A gap by homotopy, when a simple bound is too crude: two C–H σ bonds and two lone pairs of [O=CH···H···AlH₂]⁻ with H1 1.22 Å from C and 1.95 Å from Al

The reacting complex [O=CH···H···AlH₂]⁻, with H1 1.22 Å from C and 1.95 Å from Al, in a straight line. Bond lengths in Å: C–H4 1.10. We keep 8 electrons in 6 localized RHF/6-31G orbitals, and freeze the other 24. Filled in the mean field: 1 = σ(C–H4), 2 = sp(Al), 3 = p(O), 4 = σ(H1–C). Empty: 5 = σ*(H1–C), 6 = σ*(C–H4).
H = Σ h_pq E_pq + ½ Σ (pq|rs) (E_pq E_rs − δ_qr E_ps), where E_pq = a†_p↑ a_q↑ + a†_p↓ a_q↓. It is defined by these rounded integrals, in millihartree, with h_pq = h_qp and (pq|rs) = (qp|rs) = (rs|pq). Any others are small, and are set to zero.
h11 = −2980, h22 = −1747, h33 = −2626, h44 = −3143, h55 = −2096, h66 = −2164, h12 = 38, h13 = 132, h14 = −140, h15 = 18, h16 = −336, h23 = 58, h24 = −103, h25 = −347, h26 = 38, h34 = −90, h35 = 26, h36 = 29, h45 = 208, h46 = −1, h56 = −35
(11|11) = 672, (11|22) = 193, (11|33) = 302, (11|44) = 413, (11|55) = 359, (11|66) = 622, (22|22) = 365, (22|33) = 169, (22|44) = 289, (22|55) = 322, (22|66) = 194, (33|33) = 748, (33|44) = 307, (33|55) = 291, (33|66) = 335, (44|44) = 683, (44|55) = 598, (44|66) = 429, (55|55) = 613, (55|66) = 373, (66|66) = 621
(12|12) = 3, (13|13) = 5, (14|14) = 21, (15|15) = 19, (16|16) = 155, (23|23) = 1, (24|24) = 14, (25|25) = 40, (26|26) = 3, (34|34) = 4, (35|35) = 17, (36|36) = 28, (45|45) = 143, (46|46) = 24, (56|56) = 19
(11|12) = 7, (11|13) = 4, (11|14) = 41, (11|15) = 21, (11|16) = 2, (11|23) = −4, (11|24) = −17, (11|25) = 56, (11|26) = −24, (11|34) = 6, (11|35) = −8, (11|36) = −47, (11|45) = −87, (11|46) = 32, (11|56) = −2, (22|12) = −13, (22|14) = −7, (22|15) = −19, (22|16) = 19, (22|23) = −7, (22|24) = 22, (22|25) = −2, (22|26) = 13, (22|34) = −9, (22|35) = −18, (22|36) = −5, (22|45) = 49, (22|46) = −5, (22|56) = −7, (33|12) = 1, (33|13) = −19, (33|14) = −8, (33|15) = 19, (33|16) = 55, (33|23) = −1, (33|24) = −7, (33|25) = 38, (33|26) = −2, (33|34) = 19, (33|35) = 68, (33|36) = 88, (33|45) = −48, (33|46) = −17, (33|56) = 45, (44|12) = −16, (44|13) = −11, (44|14) = 3, (44|15) = −33, (44|16) = 102, (44|23) = −13, (44|24) = 4, (44|25) = 106, (44|26) = −5, (44|34) = −7, (44|35) = −32, (44|36) = −20, (44|45) = −33, (44|46) = −9, (44|56) = 7, (55|12) = −19, (55|13) = −8, (55|14) = −12, (55|15) = −36, (55|16) = 84, (55|23) = −15, (55|24) = 27, (55|25) = 103, (55|34) = −13, (55|35) = −37, (55|36) = −13, (55|45) = 49, (55|46) = −13, (55|56) = 6, (66|12) = 6, (66|13) = 1, (66|14) = 30, (66|15) = 22, (66|16) = 8, (66|23) = −4, (66|24) = −20, (66|25) = 58, (66|26) = −22, (66|34) = 8, (66|35) = −4, (66|36) = −41, (66|45) = −98, (66|46) = 22, (66|56) = 8
(12|13) = 1, (12|14) = −1, (12|15) = 6, (12|16) = −10, (12|23) = 1, (12|24) = −3, (12|25) = −3, (12|26) = −1, (12|34) = 2, (12|35) = 2, (12|36) = −1, (12|45) = −6, (12|46) = −1, (12|56) = 2, (13|14) = 2, (13|15) = −2, (13|16) = −23, (13|24) = 2, (13|25) = −2, (13|26) = −2, (13|34) = −2, (13|36) = −2, (13|45) = 8, (13|46) = 3, (13|56) = −6, (14|15) = −6, (14|16) = 7, (14|23) = 1, (14|24) = −7, (14|25) = −2, (14|26) = −4, (14|34) = −1, (14|35) = 3, (14|36) = −3, (14|45) = −22, (14|46) = 20, (14|56) = −11, (15|16) = −5, (15|23) = 1, (15|24) = −7, (15|25) = −8, (15|34) = 6, (15|35) = 4, (15|36) = −2, (15|45) = −20, (15|46) = −8, (15|56) = 12, (16|23) = −3, (16|24) = −9, (16|25) = 18, (16|26) = 6, (16|34) = 4, (16|35) = −5, (16|36) = 10, (16|45) = −39, (16|46) = −2, (16|56) = 20, (23|24) = −2, (23|25) = −4, (23|35) = 2, (23|36) = 1, (23|45) = −4, (23|46) = 1, (24|25) = 8, (24|26) = 1, (24|34) = −5, (24|35) = −5, (24|36) = 1, (24|45) = 41, (24|46) = −3, (24|56) = −3, (25|26) = −4, (25|34) = −3, (25|35) = −8, (25|36) = −3, (25|45) = 9, (25|46) = −2, (25|56) = 3, (26|35) = −1, (26|36) = 3, (26|45) = 5, (26|46) = −5, (26|56) = 4, (34|35) = 3, (34|36) = 1, (34|45) = −16, (34|46) = −4, (34|56) = 5, (35|36) = 17, (35|45) = −14, (35|46) = 2, (35|56) = 3, (36|45) = 7, (36|46) = −3, (36|56) = 5, (45|46) = −7, (45|56) = −13, (46|56) = −16

The aim is a proved window on the lowest singlet level, starting from an operator below H whose levels can be written down. The exact low levels and their states were computed first, by diagonalization. No proof relies on them, but they were used to pose the problem, and help to choose where to start, which bounds to try or keep and when to stop. A ket such as |2u22d0⟩ is the normalized, spin-adapted configuration with those occupations n1, n2, …, where u and d are single electrons that raise and lower the running spin by ½ (Condon–Shortley phases, creators in orbital order). Numbers are shown rounded, so 0.00 need not be exactly zero, and bounds are rounded outwards. Any number whose inputs aren't all shown comes from unrounded values, and a list of the lowest or largest may stop within a tie.

Setting up
E₁ ≤ E₂ ≤ … are the levels of H on the 105 singlet configurations of 8 electrons.
Measure energies from ⟨222200|H|222200⟩ = −11928. The mean field of |222200⟩, F_pq = h_pq + Σ_r n_r [(pq|rr) − ½(pr|rq)], has F11 = −521, F22 = −98, F33 = −332, F44 = −481, F55 = 825, F66 = 786, F12 = 9, F13 = 95, F14 = −121, F23 = 20, F24 = −124, F34 = −84 and F56 = 50, with the rest at most 2 in size.
The lowest diagonal energies:
  |222200⟩ at 0
  ⟨2u22d0|H|2u22d0⟩ = F55 − F22 − (22|55) + 2(25|25) = 825 + 98 − 322 + 2·40 = 681 (sp(Al) → σ*(H1–C))
  ⟨2u220d|H|2u220d⟩ = F66 − F22 − (22|66) + 2(26|26) = 786 + 98 − 194 + 2·3 = 696 (sp(Al) → σ*(C–H4))
  ⟨22u20d|H|22u20d⟩ = F66 − F33 − (33|66) + 2(36|36) = 786 + 332 − 335 + 2·28 = 839 (p(O) → σ*(C–H4))

A trial state for E₁
Let ψ be the normalized lowest state in a trial space of selected configurations, with the mean μ (an upper bound), the residual r = (H − μ)ψ and the variance σ² = |r|². Select |222200⟩. Then μ = 0.0 and σ² = 57700. Adding a configuration f, with residual r and Δ = H_ff − μ, should lower μ by the second-order gain √(Δ²/4 + r²) − Δ/2 ≈ r²/Δ. Each addition cancels its share of σ², but brings new residuals.
Candidates to add:
  |222020⟩ (σ(H1–C)² → σ*(H1–C)²): r = 143, Δ = 1802, gain 11, share 35%
  |u22udd⟩: r = −53.7, Δ = 1862.5, gain 1.55, share 5%
  |u22dud⟩: r = 47, Δ = 1601.5, gain 1.4, share 4%
  |022202⟩ (σ(C–H4)² → σ*(C–H4)²): r = 155, Δ = 1729, gain 14, share 42%
Add |222020⟩, |u22dud⟩ and |022202⟩, the best three of these for μ. Then μ = −26.07 and σ² = 11600. Choosing by gain gives μ = −25.8, σ² = 12200. If the first level is E and the second is at least β > μ, then ⟨(H − E)(H − β)⟩ ≥ 0 gives Temple's bound E ≥ μ − σ²/(β − μ), whose last term is the loss.

Dropping every square
For any occupations ν, put ρ_pp = n_p − ν_p and, for p < q, ρ_pq = E_pq + E_qp. With a and b running over these pairs, H = c + Σ u_a ρ_a + W, where W = ½ Σ (a|b) ρ_a ρ_b and u_pq = h_pq + Σ_r [ν_r (pq|rr) − ½(pr|rq)]. Any part of W with a positive definite matrix is a sum of squares and can be dropped, as in Onsager's argument.
Take ν from |222200⟩, so that u_pq = F_pq + ½ Σ_r (ν_r − 1)(pr|rq):
  u11 = −521 + ½(672 + 3 + 5 + 21 − 19 − 155) = −257.5
  u22 = −98 + ½(3 + 365 + 1 + 14 − 40 − 3) = 72
  u33 = −332 + ½(5 + 1 + 748 + 4 − 17 − 28) = 24.5
  u44 = −481 + ½(21 + 14 + 4 + 683 − 143 − 24) = −203.5
  u55 = 825 + ½(19 + 40 + 17 + 143 − 613 − 19) = 618.5
  u66 = 786 + ½(155 + 3 + 28 + 24 − 19 − 621) = 571
  u14 = −121 + ½(41 − 3 − 2 + 3 + 20 + 2) = −90.5
  u25 = 2 + ½(6 − 2 + 2 + 41 − 103 − 4) = −28
  u35 = 0 + ½(−2 − 4 + 68 − 16 + 37 − 5) = 39
  u36 = 0 + ½(−23 + 88 − 4 − 3 + 41) = 49.5
  u45 = −2 + ½(−6 + 8 + 3 − 33 − 49 + 16) = −32.5
  u12 = 3.5, u13 = 80.5, u15 = 4, u16 = 0.5, u23 = 16.5, u24 = −113.5, u26 = 11, u34 = −69.5, u46 = −3.5, u56 = 43.5
There W has the mean ½ Σ (pq|pq)⟨ρ_pq²⟩ = 19 + 155 + 40 + 3 + 17 + 28 + 143 + 24 = 429, so c = −429. The rounded matrix (a|b) is positive definite, by an exact check, once 1.5 is added to each (pq|pq) with p < q. As ρ_pq² ≤ 4, this shows that W ≥ −½·1.5·4·15 = −45. That leaves the one-electron operator 255 + Σ u_pq E_pq. Rotating the orbitals to diagonalize u turns its diagonal into −338.1, 139.4, 33.2, −208.8, 651.9 and 547.4. The lowest fillings in this sector:
  222200, one singlet: 255 − 2·338.1 + 2·139.4 + 2·33.2 − 2·208.85 = −493.7
  212201, one singlet: −493.7 − 139.4 + 547.4 = −85.7
  212210, one singlet: −493.7 − 139.4 + 651.9 = 18.8
  221201, one singlet: −493.68 − 33.2 + 547.44 = 20.6
  221210, one singlet: −493.7 − 33.2 + 651.9 = 125.0
  222101, one singlet: −493.7 + 208.85 + 547.44 = 262.6
  202202, one singlet: −493.7 − 2·139.4 + 2·547.44 = 322.4
So E₁ ≥ −494, E₂ ≥ −86, E₅ ≥ 125 and E₆ ≥ 262. With β = −86, which isn't above μ, there's no bound yet.

Putting the squares back gradually
Call that one-electron operator B. As V = H − B ≥ 0, every level of H(s) = B + sV rises with s. So start from a level of B that is high enough, and raise s, so that the level below rises towards it. A lower bound on that level there holds for all larger s, which leaves one level fewer to follow (Goerisch's and Plum's homotopy).
The eigenvalues θ₁ ≤ θ₂ ≤ … of H in a trial space of selected configurations (Ritz values) bound the levels from above. Their unit vectors φ_k, with the largest coefficient positive, have residuals r_k = (H − θ_k)φ_k outside that space. Lehmann's bound is Temple's for m states at once. If level m + 1 is at least β > θ_m, then levels 1 to m are at least the eigenvalues, in order, of the matrix L_kl = θ_k δ_kl − r_k·r_l/√((β − θ_k)(β − θ_l)). For every s, select the 85 configurations with at most three electrons moved from |222200⟩. Each bound is L's top eigenvalue. At each stage, scan all the remaining s up to 1, in steps of 0.02, and take the one with the highest bound plus 15s, which favours long steps. The rows show that s, up to two others near it and the one nearest the estimate. The homotopy was run from each of B's levels 3 to 8, in each of two trial spaces. The run below was picked, among those of at most four stages that raise s at least twice, for a wide gap at a low cost. A run with more stages reached β = 268 (computed).
At s = 0, θ₅ = 125 belongs to 0.67|22u2d0⟩ − 0.45|2u22d0⟩ + …, in which ⟨V⟩ = 790. So it should reach β = 262 near s = 137/790 = 0.17. From the scan:
  s = 0.04: θ₅ = 156.3, L55 = 156.3 − 1.08/106 = 156.3, level 5 ≥ 156
  s = 0.08: θ₅ = 187.1, L55 = 187.06 − 2.58/74.9 = 187.0, level 5 ≥ 187
  s = 0.16: θ₅ = 247.0, L55 = 247.0 − 5.60/15.0 = 246.6, level 5 ≥ 246
  s = 0.18: θ₅ = 261.7, L55 = 261.684 − 6.11/0.316 = 242.3, level 5 ≥ 242
Take s = 0.16, so E₅ ≥ 246.
At s = 0.16, θ₄ = 143 belongs to 0.71|22u20d⟩ − 0.42|2u220d⟩ + …, in which ⟨V⟩ = 741. So it should reach β = 246 near s = 0.16 + 103/741 = 0.30. From the scan:
  s = 0.18: θ₄ = 157.6, L44 = 157.6 − 2.49/88.4 = 157.6, level 4 ≥ 157
  s = 0.24: θ₄ = 201.3, L44 = 201.33 − 3.12/44.7 = 201.3, level 4 ≥ 201
  s = 0.3: θ₄ = 244.2, L44 = 244.24 − 5.46/1.76 = 241.1, level 4 ≥ 241
Take s = 0.3, so E₄ ≥ 241.
At s = 0.3, θ₃ = 213.5 belongs to 0.71|2u22d0⟩ + 0.44|2u220d⟩ + …, in which ⟨V⟩ = 613. So it should reach β = 241 near s = 0.3 + 27.5/613 = 0.345. From the scan:
  s = 0.3: θ₃ = 213.5, L33 = 213.5 − 15.2/27.5 = 212.9, level 3 ≥ 212
  s = 0.34: θ₃ = 237.8, L33 = 237.82 − 22.0/3.18 = 230.9, level 3 ≥ 230
  s = 0.38: θ₃ = 261.9, too far
Take s = 0.34, so E₃ ≥ 230.
At s = 0.34, θ₂ = 141 belongs to 0.69|2u220d⟩ − 0.45|2u22d0⟩ + …, in which ⟨V⟩ = 622. So it should reach β = 230 near s = 0.34 + 89/622 = 0.48. From the scan:
  s = 0.46: θ₂ = 214.3, L22 = 214.3 − 41.8/15.7 = 211.6, level 2 ≥ 211
  s = 0.48: θ₂ = 226.2, L22 = 226.244 − 50.3/3.756 = 212.85, level 2 ≥ 212
  s = 0.52: θ₂ = 249.9, too far
Take s = 0.48, so E₂ ≥ 212.

Closing the window on E₁
With β = 212, E₁ ≥ −26.07 − 11600/238 = −75. From here, aim for a window of at most 5 on E₁.

Improving the trial state for E₁
The largest |r| are 40 on |u22d20⟩, 39 on |202220⟩ and 36 on |u22udd⟩. Totals above each cut:
  above 20: 10 configurations, gain 4.7, share 78%
  above 10: 19 configurations, gain 5.7, share 93%
  above 5: 31 configurations, gain 6.1, share 98%
  above 3: 41 configurations, gain 6.2, share 99.6%
This step's goal is to bring the window on E₁ below 4.6. Of the cuts on |r| that were tried (30, 20, 10 and 5), take the highest that meets the goal. Add all above 10, and then any whose new residuals are above it, which takes the trial space from four to 27 configurations. Then μ = −32.29 and σ² = 818. So E₁ ≥ −32.289 − 818/244.3 = −35.64.

Result
So E₁ lies in [−35.64, −32.28], a window of 3.36. Diagonalization gives E₁ = −32.718 and E₂ = 516 (computed).

A second case: 9 electrons in a doublet, with the same Hamiltonian

The aim is a proved window on the lowest doublet level, starting from an operator below H whose levels can be written down. Again the exact levels and states were used to pose the problem, and help to choose where to start, which bounds to try or keep and when to stop.

Setting up
E₁ ≤ E₂ ≤ … are the levels of H on the 70 doublet configurations of 9 electrons.
Measure energies from ⟨22220u|H|22220u⟩ = −11142. The mean field of |22220u⟩ has F11 = 23.5, F22 = 94.5, F33 = −11, F44 = −64, F55 = 1188.5, F66 = 1096.5, F13 = 91, F14 = −90, F24 = −141.5, F25 = 58, F34 = −74.5, F45 = −92 and F56 = 54, with the rest at most 20.5 in size.
The lowest diagonal energies:
  |22220u⟩ at 0
  ⟨2222u0|H|2222u0⟩ = F55 − F66 + ½(66|66) − (55|66) + ½(56|56) = 1188.5 − 1096.5 + ½·621 − 373 + ½·19 = 39 (σ*(C–H4) → σ*(H1–C))
  ⟨222uud|H|222uud⟩ = F55 − F44 − (44|55) + (46|46) + (56|56) = 1188.5 + 64 − 598 + 24 + 19 = 697.5 (σ(H1–C) → σ*(H1–C))
  |2u22ud⟩ at 794

A trial state for E₁
Select |22220u⟩. Then μ = 0.0 and σ² = 58700.
Candidates to add:
  |2222u0⟩: r = 50, Δ = 39, gain 34, share 4%
  |222udu⟩: r = −130, Δ = 940.5, gain 18, share 29%
  |22202u⟩ (σ(H1–C)² → σ*(H1–C)²): r = 143, Δ = 1695, gain 12, share 35%
  |22u202⟩: r = 41, Δ = 1097, gain 1.5, share 3%
  |2u22du⟩ (sp(Al) → σ*(H1–C)): r = 82, Δ = 852, gain 7.8, share 11%
  |u22ud2⟩: r = 38, Δ = 1716, gain 0.84, share 2%
Add all but |22u202⟩ and |u22ud2⟩, the best four of these for μ. Then μ = −62.56 and σ² = 19900.

Dropping every square
Take ν from |22220u⟩, so that u_pq = F_pq + ½ Σ_r (ν_r − 1)(pr|rq):
  u11 = 23.5 + ½(672 + 3 + 5 + 21 − 19) = 364.5
  u22 = 94.5 + ½(3 + 365 + 1 + 14 − 40) = 266
  u33 = −11 + ½(5 + 1 + 748 + 4 − 17) = 359.5
  u44 = −64 + ½(21 + 14 + 4 + 683 − 143) = 225.5
  u55 = 1188.5 + ½(19 + 40 + 17 + 143 − 613) = 991.5
  u66 = 1096.5 + ½(155 + 3 + 28 + 24 − 19) = 1192
  u14 = −90 + ½(41 − 3 − 2 + 3 + 20) = −60.5
  u25 = 58 + ½(6 − 2 + 2 + 41 − 103) = 30
  u35 = −6.5 + ½(−2 − 4 + 68 − 16 + 37) = 35
  u36 = −20.5 + ½(−23 + 88 − 4 − 3) = 8.5
  u45 = −92 + ½(−6 + 8 + 3 − 33 − 49) = −130.5
  u12 = 9.5, u13 = 81.5, u15 = 26, u16 = 8.5, u23 = 12.5, u24 = −133.5, u26 = −11, u34 = −61.5, u46 = 18.5, u56 = 51.5
There W has the mean ½ Σ (pq|pq)⟨ρ_pq²⟩ = 19 + ½·155 + 40 + ½·3 + 17 + ½·28 + 143 + ½·24 + ½·19 = 333.5, so c = −333.5. The rounded matrix (a|b) is positive definite, by an exact check, once 1.5 is added to each (pq|pq) with p < q. As ρ_pq² ≤ 4, this shows that W ≥ −½·1.5·4·15 = −45. That leaves the one-electron operator −4001.5 + Σ u_pq E_pq. Rotating the orbitals to diagonalize u turns its diagonal into 474.2, 280.3, 334.0, 94.5, 1010.6 and 1205.4. The lowest fillings in this sector:
  222210, one doublet: −4001.5 + 2·474.23 + 2·280.3 + 2·334.0 + 2·94.5 + 1010.6 = −624.8
  222201, one doublet: −624.8066 − 1010.566 + 1205.3704 = −430.002
  122220, one doublet: −624.8 − 474.23 + 1010.57 = −88.5
  221220, one doublet: −624.81 − 334.02 + 1010.57 = 51.7
  212220, one doublet: −624.81 − 280.31 + 1010.57 = 105.45
  122211, two doublets: −624.8 − 474.23 + 1205.37 = 106.3
So E₁ ≥ −625, E₂ ≥ −431, E₄ ≥ 51 and E₅ ≥ 105. With β = −431, which isn't above μ, there's no bound yet.

Putting the squares back gradually
For every s, select the 50 configurations with at most two electrons moved from |22220u⟩. The homotopy was run from each of B's levels 3 to 8. The run below was picked, among those of at most four stages that raise s at least twice, for a wide gap at a low cost. A run with more stages reached β = 13 (computed).
At s = 0, θ₄ = 52 belongs to 0.71|2u2220⟩ − 0.43|222u20⟩ + …, in which ⟨V⟩ = 877. So it should reach β = 105 near s = 53/877 = 0.06. From the scan:
  s = 0: θ₄ = 51.7, L44 = 51.74 − 3.43/53.3 = 51.7, level 4 ≥ 51
  s = 0.04: θ₄ = 86.9, L44 = 86.9 − 23.8/18.1 = 85.6, level 4 ≥ 85
  s = 0.06: θ₄ = 104.4, L44 = 104.437 − 57.2/0.563 = 2.8, level 4 ≥ 2
  s = 0.08: θ₄ = 122.0, too far
Take s = 0.04, so E₄ ≥ 85.
At s = 0.04, θ₃ = −49 belongs to 0.57|u22220⟩ + 0.55|22u220⟩ + …, in which ⟨V⟩ = 965. So it should reach β = 85 near s = 0.04 + 134/965 = 0.18. From the scan:
  s = 0.04: θ₃ = −49.2, L33 = −49.24 − 16.9/134 = −49.4, level 3 ≥ −50
  s = 0.1: θ₃ = 7.2, L33 = 7.2 − 104/77.8 = 5.9, level 3 ≥ 5
  s = 0.16: θ₃ = 60.6, L33 = 60.6 − 263/24.4 = 49.8, level 3 ≥ 49
  s = 0.18: θ₃ = 77.8, L33 = 77.76 − 330.7/7.24 = 32.1, level 3 ≥ 32
Take s = 0.16, so E₃ ≥ 49.
At s = 0.16, θ₂ = −357 belongs to 0.91|22220u⟩ + 0.30|2222u0⟩ + …, in which ⟨V⟩ = 448. So it should reach β = 49 near s = 0.16 + 406/448 = 1.07. From the scan:
  s = 0.96: θ₂ = 3.0, L22 = 3.0 − 603/46.0 = −10.1, level 2 ≥ −11
  s = 1: θ₂ = 21.8, L22 = 21.8 − 699/27.2 = −3.9, level 2 ≥ −4
Take s = 1, so E₂ ≥ −4.

Closing the window on E₁
With β = −4, E₁ ≥ −62.56 − 19940/58.56 = −404. From here, aim for a window of at most 5 on E₁.

Improving the trial state for E₁
The largest |r| are 59 on |0222u2⟩, 47 on |u22d2u⟩ and 45 on |2u2220⟩. Totals above each cut:
  above 30: eight configurations, gain 9.8, share 67%
  above 20: 15 configurations, gain 13, share 88%
  above 10: 24 configurations, gain 14, share 98%
  above 3: 34 configurations, gain 14, share 99.7%
This step's goal is to bring the window on E₁ below 4.6. Of the cuts on |r| that were tried (50, 30, 20, 10 and 5), take the highest that meets the goal. Add all above 5, and then any whose new residuals are above it, which takes the trial space from five to 51 configurations. Then μ = −79.66 and σ² = 112. So E₁ ≥ −79.664 − 112/75.7 = −81.15.

Result
So E₁ lies in [−81.15, −79.66], a window of 1.49. Diagonalization gives E₁ = −79.712 and E₂ = 22 (computed).